Temple's bound for an excited level of HeH₈⁹⁺ as a centred octagon

Nucleus 1 (charge 2) is at (0,0,0); nuclei 2–9 (charge 1) are at height z = 0, 2 from the z axis, at azimuths 0°, 45°, …, 315°. They are held fixed. An electron in ℝ³, at distances r₁, …, r₉ from them, has H = −½Δ − 2/r₁ − 1/r₂ − … − 1/r₉ in atomic units. We enclose the lowest level E that transforms like z under D₈h, about the centroid, from a trial function's mean ⟨H⟩ and variance σ².

Bounds are rounded outwards (lower ones down, upper ones up), and gaps come from the printed numbers. Each basis's ⟨H⟩ and Eckart's numerator are rounded up, and ρ and Eckart's denominator down.

The point group D₈h makes the sites within {2–9} equivalent. The distances, which the sums use unrounded, are
site | to 1 | to 2–9 | others' charge/distance, summed
1 | – | 2 (×8) | 4.00
2 | 2 | 1.53 (×2), 2.83 (×2), 3.70 (×2), 4 | 3.80

All trial functions below have E's symmetry. If ρ is at most the next level of that symmetry, then ⟨(H−E)(H−ρ)⟩ ≥ 0, so E ≥ ⟨H⟩ − σ²/(ρ − ⟨H⟩) once ⟨H⟩ < ρ. Birman–Schwinger with N Sturmian shells on each of the 9 sites and a bounded tail certifies these floors under the first three such levels:
N | lowest | second | third | time
2 | −6.73 | −6.21 | −5.56 | 20 ms
4 | −4.03 | −3.17 | −2.71 | 30 ms
6 | −3.86 | −2.67 | −2.32 | 30 ms
8 | −3.85 | −2.63 | −2.28 | 40 ms
12 | −3.85 | −2.62 | −2.27 | 0.1 s
20 | −3.843 | −2.612 | −2.268 | 2.1 s
So take ρ = −2.62.

Now give each site Gaussians with exponents 0.025×2.5ʲ, j = 0–16 for p, 0–7 for d and 2–5 for f, and keep their combinations of that symmetry; the interval integrals take 28 s. Temple uses the Ritz vector, and Lehmann's bound is Temple's maximized over the basis, which grows in j or in angular momentum, whichever gives the smaller σ². The split is the percentage of σ² within 0.08 of a site, from 0.08 to 0.8, and beyond 0.8 (uncertified).
basis | size | ⟨H⟩ | σ² ≤ | split | Temple | Lehmann | its gap/(−E)
p, j≤4 | 10 | −3.8253 | 0.120 | 1/59/40 | −3.925 | −3.886 | 1.6%
p, j≤6 | 14 | −3.8302 | 0.0546 | 3/26/71 | −3.876 | −3.868 | 0.98%
pd, j≤6 | 21 | −3.8399 | 0.0217 | 7/36/57 | −3.858 | −3.851 | 0.29%
pdf, j≤6 | 33 | −3.84190 | 0.00864 | 17/78/5 | −3.8490 | −3.8464 | 0.12%
pdf, j≤8 | 38 | −3.841980 | 0.00101 | 45/25/30 | −3.84281 | −3.84270 | 0.019%
pdf, j≤11 | 44 | −3.841981 | 0.000467 | 6/29/65 | −3.84237 | −3.84225 | 0.0070%
pdf, j≤16 | 54 | −3.841981 | 0.000469 | 6/30/64 | −3.84237 | −3.84224 | 0.0067%
In the last row Temple's bound is 0.000469/1.22 ≈ 0.00038 under ⟨H⟩, and beats the Sturmian floor −3.843.

Raising the top exponent from 6.1 to 38 divides σ² by 8.6 and lifts Temple's bound by 0.0062, while the unrounded ⟨H⟩ moves by 8×10⁻⁵. In the row p, j≤4, Lehmann's vector cuts Temple's error, measured from −3.841981, 1.9-fold although only 74% of it is the wanted state; 24% is the last row's second Ritz state, at −2.61.

Leaving out some of the 54 functions moves the two unrounded bounds as follows:
left out | ⟨H⟩ rises by | Lehmann falls by
j>8 | 7.2×10⁻⁷ | 0.00046
exponents up to 0.0625 | 3.3×10⁻⁶ | 8.9×10⁻⁶
d | 0.00094 | 0.0045
f | 0.0020 | 0.0058
those on {1} | 0.080 | 0.0093
those on {2–9} | 0.0057 | 0.013

The second level's floor from N = 2, −6.21, is under E itself and can't serve as ρ. With ρ = −3.17 from N = 4, Temple's last gap would be 0.00070 in place of 0.00038. Lehmann's method with two levels under ρ = −2.27 gives E ≥ −3.84217. Its floor for the second level of this symmetry is no better than the Sturmian one, which, with the second Ritz value, puts that level in [−2.61200, −2.61108], which is [1.2299, 1.2311] above E. By Eckart's inequality, at most (⟨H⟩ − E)/(ρ − E) ≤ 0.00019/1.22 ≤ 0.00016 of the last Ritz vector's squared norm lies outside the true state. Altogether −3.84217 ≤ E ≤ −3.841981.